Ising model on the rhombohedral lattice of chains, with J₁, J₂, J₃, Y and h

The infinite rhombohedral lattice of chains consists of the integer points (x, y, z) with x − y ≡ z mod 3, with metric R² = 10x² + 10xy + 10y² + z². Each site has a spin σ = ±1, and H = Σ J σᵢσⱼ + Σ Y σᵢσⱼσₖσₗ − Σ h σᵢ, counting each pair once, with couplings labelled by symmetry class. Y acts on every image of the tetrahedron (0,0,0), (1,0,1), (0,1,2), (0,0,3) (6 per site).

class | R² | example | pairs per site
1 | 9 | (0,0,0) to (0,0,3) | 1
2 | 11 | (0,0,0) to (1,0,1) | 3
3 | 14 | (0,0,0) to (0,1,2) | 3

Bound the ground-state energy per site, E₀, for (J₁, J₂, J₃, Y, h) = (3, 2, 2, −1, 4), (−3, −1, 2, 1, 1) and (−4, 1, 1, 1, 4).

With spatial averages M = ⟨σ⟩, C = ⟨σᵢσⱼ⟩ and U = ⟨σᵢσⱼσₖσₗ⟩, the energy per site is E = J₁C₁ + 3J₂C₂ + 3J₃C₃ + 6YU − hM. An inequality that holds in every state of a small cluster can be averaged over all the cluster's symmetry images. That makes it a linear constraint on these moments in any configuration, periodic or not. Below, a, b, c, … are the values on a cluster's sites, in order, and brackets give the classes of their pairs. Each step adds a constraint that the last optimum violates, and minimizes E again. The steps were picked from a wider search, with the final certificate known.

For (3, 2, 2, −1, 4), E = −4M + 3C₁ + 6C₂ + 6C₃ − 6U. Term by term, E ≥ −25 at the moments (M, C₁, C₂, C₃, U) = (1, −1, −1, −1, 1).
On the pair a (0,0,0), b (0,1,2) [in class 3], L₁ = ⟨(1−a)(1−b)⟩ = 1 − 2M + C₃ ≥ 0. It was −2 at the last optimum; now linear programming gives E ≥ −21 at (0, −1, −1, −1, 1).
On the triangle a (0,0,0), b (1,0,1), c (0,1,2) [ab, bc in class 2; ac in 3], ⟨(a+b+c)²⟩ = 3 + 4C₂ + 2C₃ ≥ 1, as the sum is odd, so L₂ = 1 + 2C₂ + C₃ ≥ 0. It was −2; now E ≥ −15 at (0, −1, 0, −1, 1).
On (0,0,0), (1,0,1), (0,0,3) [ac in 1; ab in 2; bc in 3], (a+b+c)² ≥ 1 gives L₃ = 1 + C₁ + C₂ + C₃ ≥ 0. It was −1; now E ≥ −13 at (1, −1, −1, 1, 1).
On (0,0,0), (1,0,1) [in class 2], L₄ = ⟨(1−a)(1−b)⟩ = 1 − 2M + C₂ ≥ 0. It was −2; now E ≥ −37/3 at (1/3, −1/3, −1/3, −1/3, 1).
On the tetrahedron a (0,0,0), b (1,0,1), c (0,1,2), d (0,0,3) [ad in 1; ab, bc, cd in 2; ac, bd in 3], ⟨(a+b+c+d−1)²⟩ = 5 − 8M + 2C₁ + 6C₂ + 4C₃ ≥ 1, so L₅ = 2 − 4M + C₁ + 3C₂ + 2C₃ ≥ 0. It was −4/3; now E ≥ −12 at (0, 0, 0, −1, 1).
The certificate is E + 12 = (1/2)L₂ + 2L₃ + L₅ + (3/2)(1 + C₃) + 6(1 − U), in which no term is negative. From above, a search of periodic cells suggests σ = −1 only where z ≡ 0, 1 mod 4 (4-site cell). Per cell 2 of 4, 6 of 12 and 12 of 12 pairs are antiparallel, which matches the optimum, so E₀ = −12.
Relative to the ordering energy (a uniformly random configuration’s energy minus this one’s), 12, the gap went 108%, 75%, 25%, 8.3%, 2.8%, 0, and dropping one constraint reopens it to 8.3% (L₂), 17% (L₃) or 2.8% (L₅). For general couplings the multipliers are (6J₂ − 2J₁ − h)/4 on L₂, (4J₁ − h)/4 on L₃, h/4 on L₅, (6J₃ − J₁ − 3J₂)/2 on (1 + C₃) and −6Y on (1 − U). Varying Y alone, the proof holds for Y ≤ 0.

For (−3, −1, 2, 1, 1), E = −M − 3C₁ − 3C₂ + 6C₃ + 6U. With L₁ to L₅, E ≥ −18 at (0, 1, 1, −1, −1).
On the sites of L₃, (b+c−a)² ≥ 1 gives L₆ = 1 − C₁ − C₂ + C₃ ≥ 0. It was −2; now E ≥ −12 at (0, 0, 0, −1, −1).
On the tetrahedron a (0,0,0), b (1,0,1), c (0,1,2), d (0,0,3) [ad in 1; ab, bc, cd in 2; ac, bd in 3; abcd in U], ⟨(1−a)(1−b)(1−c)(1−d) + (1+a)(1+b)(1+c)(1+d)⟩ = 2 + 2C₁ + 6C₂ + 4C₃ + 2U, so L₇ = 1 + C₁ + 3C₂ + 2C₃ + U ≥ 0. It was −2, but (0, −1, 1, −1, −1) still reaches −12.
On the sites of L₇, ⟨(1−a)(1+b)(1−c)(1+d) + (1+a)(1−b)(1+c)(1−d)⟩ = 2 − 2C₁ − 6C₂ + 4C₃ + 2U, so L₈ = 1 − C₁ − 3C₂ + 2C₃ + U ≥ 0. It was −4; now E ≥ −25/3 at (1/3, 1, −1/3, 0, −1).
On the sites of L₇, ⟨(1−a)(1−b)(1+c)(1+d) + (1+a)(1+b)(1−c)(1−d)⟩ = 2 − 2C₁ + 2C₂ − 4C₃ + 2U, so L₉ = 1 − C₁ + C₂ − 2C₃ + U ≥ 0. It was −4/3; now E ≥ −13/2 at (1/2, 0, 0, 0, −1).
The certificate is E + 13/2 = (1/2)L₁ + (11/8)L₇ + (23/8)L₈ + (3/2)L₉ + (1/4)(1 + U). Take σ = −1 only where z ≡ 0 mod 4 (4-site cell). Per cell 2 of 4, 6 of 12 and 6 of 12 pairs are antiparallel, which matches the optimum, so E₀ = −13/2.
Relative to the ordering energy, 13/2, the gap went 177%, 85%, 85%, 28%, 0, and dropping one constraint reopens it to 26% (L₇), 85% (L₈) or 28% (L₉). Dropping just L₁ costs nothing. The simpler choice of σ = −1 only where z ≡ 0 mod 3 (3-site cell) has moments (1/3, 1, −1/3, −1/3, −1/3), so the certificate's nonzero term is 1 + U = 2/3, and it lies (1/4)·(2/3) = 1/6 above the lower bound.

For (−4, 1, 1, 1, 4), E = −4M − 4C₁ + 3C₂ + 3C₃ + 6U. With L₁ to L₉, E ≥ −28/3 at (1/3, 1, −1/3, −1/3, −1/3).
The certificate is E + 28/3 = 2L₁ + (4/3)L₂ + L₇ + (23/12)L₈ + (37/12)L₉. Take σ = −1 only where z ≡ 0 mod 3 (3-site cell). Per cell 0 of 3, 6 of 9 and 6 of 9 pairs are antiparallel, which matches the optimum, so E₀ = −28/3.
Relative to the ordering energy, 28/3, dropping one constraint reopens the gap to 7.1% (L₇), 18% (L₈) or 32% (L₉). Dropping just L₁ or L₂ costs nothing. As C₂ = −1/3 + (1/3)L₂ − (1/12)L₈ + (1/12)L₉, any configuration within ε of E₀ has −1/3 − (1/23)ε ≤ C₂ ≤ −1/3 + (1/4)ε.

The searches whose results were kept took 0.9 s.